Order of two Bloch levels at M in a square lattice with plane group p4

A particle in the infinite continuum has H = −∇² + V, with

V = 0.4 C₁ + 0.6 C₂ + 0.1 C₃ + 0.2 C₄
C₁ = cos x + cos y
C₂ = cos x cos y
C₃ = cos 2x + cos 2y
C₄ = cos(2x + y) + cos(x − 2y)

Lengths are in units of a/2π and energies of (2πħ/a)²/2m, for a square of side a. Reciprocal vectors G = (h, j) have integer entries, and |G|² = h² + j².

At Bloch vector k = (1/2, 1/2), sector A is even under (x, y) → (−y, x). Sector B is odd under (−y, x). Bound their lowest levels, E_A and E_B, and Δ = E_B − E_A.

Bounds are rounded outwards (lower ones down, upper ones up). Percentages, and bounds on Δ for this V, come from the printed numbers.

Term by term V ≥ −(0.4×2 + 0.6×1 + 0.1×2 + 0.2×2) = −2, and subdividing the cell proves V ≥ v = −0.586.

Sector A has symmetrized waves of kinetic energy 0.5, 2.5, 2.5, …, of which ten are needed.

function | kinetic energy t | mean square
f₁ = cos(x/2) cos(y/2) | 0.5 | 1/4
f₂ = cos(3x/2 + y/2) + cos(x/2 − 3y/2) | 2.5 | 1
f₃ = cos(3x/2 − y/2) + cos(x/2 + 3y/2) | 2.5 | 1
f₄ = cos(3x/2) cos(3y/2) | 4.5 | 1/4
f₅ = cos(5x/2 + y/2) + cos(x/2 − 5y/2) | 6.5 | 1
f₆ = cos(5x/2 − y/2) + cos(x/2 + 5y/2) | 6.5 | 1
f₇ = cos(5x/2 + 3y/2) + cos(3x/2 − 5y/2) | 8.5 | 1
f₈ = cos(5x/2 − 3y/2) + cos(3x/2 + 5y/2) | 8.5 | 1
f₉ = cos(7x/2 + y/2) + cos(x/2 − 7y/2) | 12.5 | 1
f₁₀ = cos(7x/2 + 3y/2) + cos(3x/2 − 7y/2) | 14.5 | 1

C₁f₁ = f₁ + (1/4) f₂ + (1/4) f₃
C₂f₁ = (1/4) f₁ + (1/8) f₂ + (1/8) f₃ + (1/4) f₄
C₃f₁ = (1/4) f₂ + (1/4) f₃ + (1/4) f₅ + (1/4) f₆
C₄f₁ = (1/4) f₂ + (1/2) f₄ + (1/4) f₅ + (1/4) f₇
Vf₁ = 0.55 f₁ + 0.25 f₂ + 0.2 f₃ + 0.25 f₄ + 0.075 f₅ + 0.025 f₆ + 0.05 f₇
C₁f₂ = f₁ + (1/2) f₃ + f₄ + (1/2) f₅
C₂f₂ = (1/2) f₁ + (1/4) f₃ + (1/4) f₆ + (1/4) f₇
C₃f₂ = f₁ + f₄ + (1/2) f₈ + (1/2) f₉
C₄f₂ = f₁ + (1/2) f₆ + (1/2) f₈ + (1/2) f₁₀
Vf₂ = f₁ + 0.35 f₃ + 0.5 f₄ + 0.2 f₅ + 0.25 f₆ + 0.15 f₇ + 0.15 f₈ + 0.05 f₉ + 0.1 f₁₀

So f₁ has energy θ = 0.5 + 0.55 = 1.05, and squared couplings (after normalization) w₂ = 0.25²×4 = 0.25, w₃ = 0.2²×4 = 0.16, w₄ = 0.25² = 0.0625, w₅ = 0.075²×4 = 0.0225, w₆ = 0.025²×4 = 0.0025 and w₇ = 0.05²×4 = 0.01. Orthogonal to f₁ and f₂, H ≥ t + v ≥ 2.5 − 0.586 = 1.914. So E = 0.802 is a lower bound if the Schur complement of H − E on f₁ and f₂ is nonnegative. Each other function lowers that by at most the product of its couplings over t + v − E, which leaves 1/4 × [[a, b], [b, c]], with
a = 0.248 − 0.16/1.112 − 0.0625/3.112 − 0.025/5.112 − 0.01/7.112 ≥ 0.0777
c = 6.792 − 0.49/1.112 − 0.25/3.112 − 0.41/5.112 − 0.18/7.112 − 0.01/11.112 − 0.04/13.112 ≥ 6.1615
|b| = |1 − 0.28/1.112 − 0.125/3.112 − 0.085/5.112 − 0.03/7.112| ≤ 0.6872
As a > 0 and ac ≥ b², E_A ≥ 0.802. From above, f₁ + u f₂ has energy (1.05 + 2 u + 10 u²)/(1 + 4 u²), and u = −0.16 gives E_A ≤ 0.895.

Sector B starts at t = 0.5, 2.5, 2.5, …, of which ten are needed.

function | t | mean square
g₁ = sin(x/2) sin(y/2) | 0.5 | 1/4
g₂ = cos(3x/2 + y/2) − cos(x/2 − 3y/2) | 2.5 | 1
g₃ = cos(3x/2 − y/2) − cos(x/2 + 3y/2) | 2.5 | 1
g₄ = sin(3x/2) sin(3y/2) | 4.5 | 1/4
g₅ = cos(5x/2 + y/2) − cos(x/2 − 5y/2) | 6.5 | 1
g₆ = cos(5x/2 − y/2) − cos(x/2 + 5y/2) | 6.5 | 1
g₇ = cos(5x/2 + 3y/2) − cos(3x/2 − 5y/2) | 8.5 | 1
g₈ = cos(5x/2 − 3y/2) − cos(3x/2 + 5y/2) | 8.5 | 1
g₉ = cos(7x/2 + y/2) − cos(x/2 − 7y/2) | 12.5 | 1
g₁₀ = cos(7x/2 + 3y/2) − cos(3x/2 − 7y/2) | 14.5 | 1

C₁g₁ = −g₁ − (1/4) g₂ + (1/4) g₃
C₂g₁ = (1/4) g₁ + (1/8) g₂ − (1/8) g₃ + (1/4) g₄
C₃g₁ = (1/4) g₂ − (1/4) g₃ − (1/4) g₅ + (1/4) g₆
C₄g₁ = −(1/4) g₂ − (1/2) g₄ + (1/4) g₅ − (1/4) g₇
Vg₁ = −0.25 g₁ − 0.05 g₂ + 0.05 g₄ + 0.025 g₅ + 0.025 g₆ − 0.05 g₇
C₁g₂ = −g₁ + (1/2) g₃ − g₄ + (1/2) g₅
C₂g₂ = (1/2) g₁ − (1/4) g₃ + (1/4) g₆ + (1/4) g₇
C₃g₂ = g₁ + g₄ − (1/2) g₈ + (1/2) g₉
C₄g₂ = −g₁ − (1/2) g₆ + (1/2) g₈ + (1/2) g₁₀
Vg₂ = −0.2 g₁ + 0.05 g₃ − 0.3 g₄ + 0.2 g₅ + 0.05 g₆ + 0.15 g₇ + 0.05 g₈ + 0.05 g₉ + 0.1 g₁₀

Here θ = 0.5 − 0.25 = 0.25, and w₂ = 0.05²×4 = 0.01, w₄ = 0.05² = 0.0025, w₅ = 0.025²×4 = 0.0025, w₆ = 0.025²×4 = 0.0025 and w₇ = 0.05²×4 = 0.01. Keeping g₁ and g₂, with E = 0.2428 below 2.5 − 0.586:
a = 0.0072 − 0.0025/3.6712 − 0.005/5.6712 − 0.01/7.6712 ≥ 0.00433
c = 9.0288 − 0.01/1.6712 − 0.09/3.6712 − 0.17/5.6712 − 0.1/7.6712 − 0.01/11.6712 − 0.04/13.6712 ≥ 8.9515
|b| = |−0.2 + 0.015/3.6712 − 0.025/5.6712 + 0.03/7.6712| ≤ 0.19642
As a > 0 and ac ≥ b², E_B ≥ 0.2428. From above, g₁ + u g₂ has energy (0.25 − 0.4 u + 10 u²)/(1 + 4 u²), and u = 0.022 gives E_B ≤ 0.2456.

So far −0.6522 ≤ Δ ≤ −0.5564, which already puts B lower. Now let P project on a sector's n functions of least kinetic energy, listed above or not. Ritz's upper bound ignores the rest. Schur's lower bound keeps the couplings to them, but lowers V to −0.586 among them. Aronszajn's lowers W = V + 0.586 ≥ 0 to WP(PWP)⁻¹PW, and also bounds the second level, which Temple's inequality needs.

sector | n | Ritz (upper) | Schur | Aronszajn | Temple | (upper − best lower)/splitting | time
A | 1 | 1.05 | 0.68 | 0.76 | 0.46 | 48% | 4 ms
A | 3 | 0.8499 | 0.8413 | 0.8415 | 0.8260 | 1.4% | 3 ms
A | 8 | 0.84260 | 0.84239 | 0.84240 | 0.84094 | 0.033% | 3 ms
A | 19 | 0.84241379 | 0.84241370 | 0.84241370 | 0.84241243 | 1.5×10⁻⁵% | 4 ms
B | 1 | 0.2500 | 0.2411 | 0.2413 | 0.2334 | 1.5% | 3 ms
B | 3 | 0.2456 | 0.2428 | 0.2429 | 0.2372 | 0.45% | 3 ms
B | 8 | 0.2430811 | 0.2430751 | 0.2430753 | 0.2430415 | 0.00097% | 3 ms

Hence −0.59933849 ≤ Δ ≤ −0.59933260, and B is lower. Among all the levels at this k (uncertified), E_A is band 4 and E_B is band 1.

First-order perturbation theory gives Δ = −0.8. Second order gives 1.05 − 0.41/2 − 0.0625/4 − 0.025/6 − 0.01/8 ≈ 0.82396 for A, which is provably too low, by about 3.1% of |Δ|. For B it gives 0.25 − 0.01/2 − 0.0025/4 − 0.005/6 − 0.01/8 ≈ 0.24229, which is provably too low, by about 0.13% of |Δ|.

With λV in place of V, the two unrounded second-order sums predict Δ ≈ −0.8 λ + 0.2183 λ².

λ | predicted | certified Δ
−1 | 1.02 | [1.00, 1.01]
0.25 | −0.186 | [−0.187, −0.186]
0.5 | −0.345 | [−0.347, −0.346]
1 | −0.582 | [−0.600, −0.599]
2 | −0.727 | [−0.904, −0.903]
4 | 0.293 | [−1.09, −1.08]